Two qubits with ZZ coupling, and one mode with transverse coupling

With Pauli matrices X, Y, Z and an untruncated oscillator a, in units of a's quantum,
H = 0.5(Z₁ + Z₂) + 0.5Z₁Z₂ + a†a + (0.8X₁ + 0.4X₂)(a + a†).
Bound the ground energy E from below, by sums of squares and by constraints on the ground state's moments.

Bounds are rounded outwards (lower ones down, upper ones up). Gaps and percentages come from the printed numbers, unless stated otherwise.

H is real and commutes with Z₁Z₂(−1)^(a†a). A Ritz state with up to 16 quanta gives E ≤ −1.64294858, which is S ≈ 1.14 below the uncoupled level at −0.500. Dropping the square A†A with A = 0.8X₁ + 0.4X₂ + a leaves −0.8 + 0.5(Z₁ + Z₂) − 0.64X₁X₂ + 0.5Z₁Z₂, so E ≥ −1.9400, a gap of 0.26 S.

Any other squares A†A may be dropped too, if what remains acts on the qubits alone. Letting A combine a, a† and qubit operators of the same symmetry gives −1.7087, closing 78% of that gap. Further terms in A, the best pair first, with the runners-up in brackets:
Z₁Z₂a and Z₁Z₂a†: −1.6601, 94% closed (in their place, the pair with Y₁Y₂a would reach about −1.6635 and that with Z₁a −1.6845).

Pruned and rounded, such a certificate is H = R + Σ Qᵢⱼvᵢ†vⱼ, with Q positive semidefinite and given by its lower triangle:
v = (X₁, iY₁, X₂, iY₁Z₂, Z₁X₂, iZ₁Y₂, a, a†, Z₁Z₂a, Z₁Z₂a†),
Q = [0.539; −0.168, 0.257; 0.076, −0.052, 0.064; −0.151, 0.105, −0.124, 0.25; 0.028, −0.225, 0.067, −0.135, 0.258; 0.101, 0.035, −0.087, 0.174, −0.131, 0.225; 0.483, −0.061, 0.069, −0.139, −0.061, 0.094, 0.482; 0.025, −0.061, 0.015, −0.031, 0.061, −0.022, 0, 0.018; 0.083, −0.061, −0.131, 0.261, −0.061, 0.294, 0.016, 0, 0.482; −0.025, 0.061, −0.015, 0.031, −0.061, 0.022, 0, −0.016, 0, 0.018].
Expanding reproduces H's terms with oscillators, here up to adjoints:
X₁a: 0.483 + 0.025 + 0.261 + 0.031 = 0.8
X₂a: 0.069 + 0.015 + 0.294 + 0.022 = 0.4
a†a: 0.482 + 0.018 + 0.482 + 0.018 = 1
iY₁a: 0.061 − 0.061 = 0
iY₂a: 0.061 − 0.061 = 0
X₁Z₂a: −0.061 + 0.061 = 0
iY₁Z₂a: −0.083 − 0.025 + 0.139 − 0.031 = 0
Z₁X₂a: −0.061 + 0.061 = 0
iZ₁Y₂a: 0.131 − 0.015 − 0.094 − 0.022 = 0
Z₁Z₂a†a: 2·0.016 − 2·0.016 = 0
What remains is R = −1.629 + 0.03Z₁ + 0.028Z₂ − 0.05X₁X₂ + 0.046Y₁Y₂ + 0.056Z₁Z₂, whose lowest eigenvalue gives E ≥ −1.69. This short version closes 84% of the first gap.

Allowing every A that is linear in the oscillator is the same as minimizing ⟨H⟩ over moments of degree 2 with all ⟨A†A⟩ ≥ 0, and gives −1.6601. An eigenstate also has ⟨[H, O]⟩ = 0, which that optimum violates. Of the most violated cases, these four gain most, with shares from unrounded bounds:
[H, X₁a] = −0.8 − 0.4X₁X₂ − X₁a + iY₁a + iY₁Z₂a has the mean 0.057. Imposed alone, it closes 19% of what is left.
[H, X₂a] = −0.4 − 0.8X₁X₂ − X₂a + iY₂a + iZ₁Y₂a has the mean 0.054. Imposed alone, it closes 18% of what is left.
[H, X₁X₂a²] = −0.8X₁a − 1.6X₂a − 2X₁X₂a² + i(X₁Y₂a² + Y₁X₂a²) has the mean 0.12. Imposed alone, it closes 5.7% of what is left.
[H, X₁Z₂a] = −0.8Z₂ − 0.4iX₁Y₂ + iY₁a − X₁Z₂a + iY₁Z₂a − 0.8i(X₁Y₂a² + X₁Y₂a†a) has the mean −0.020. Imposed alone, it closes 2.2% of what is left.
A ground state has ⟨O†[H, O]⟩ ≥ 0 as well, since O cannot lower its energy. One case limits the fourth moment:
O = a²: ⟨1.6X₁a†²a + 0.8X₂a†²a + 2a†²a²⟩ ≤ 0.

In the table O runs over the products whose commutator fits the degree, and ⟨Oᵢ†[H, Oⱼ]⟩ is a positive matrix.
constraints | moments | lower bound | gap/S | time
degree 2: squares | 27 | −1.6601 | 0.015 | 9 ms
and [H, O] | 27 | −1.6446 | 0.0014 | 10 ms
and O†[H, O] | 27 | −1.6442 | 0.0011 | 30 ms
degree 4: squares alone | 65 | −1.6601 | 0.015 | 30 ms
and O†[H, O] for O = a² | 65 | −1.6443 | 0.0012 | 20 ms
and [H, O] | 65 | −1.64320 | 2.2e-4 | 20 ms
and O†[H, O] | 65 | −1.64294859* | 8.8e-9 | 90 ms
*Proved, but the solver was too inaccurate to tell whether these constraints give more.
Squares of degree 4 alone gain nothing, as their quartic terms cannot cancel. The solver's residuals are bounded with the ground state's ‖aᵏψ‖ ≤ 1.2ᵏ, which follows from taking those powers for O. Maximizing ⟨H⟩ under the last row's constraints gives E ≤ −1.6429442 with no trial state.

With ⟨H⟩ held below the Ritz bound, the sixth row encloses these moments of the equal mixture of ground states:
moment | first row's optimum (uncertified) | proved
⟨Z₁⟩ | −0.073 | [−0.116, −0.111]
⟨Z₂⟩ | −0.303 | [−0.363, −0.359]
⟨Z₁Z₂⟩ | −0.266 | [−0.175, −0.169]
⟨X₁a⟩ | −1.101 | [−1.090, −1.088]
⟨X₂a⟩ | −1.046 | [−1.0249, −1.0238]
⟨a²⟩ | 1.299 | [1.280, 1.282]
⟨a†a⟩ | 1.259 | [1.240, 1.244]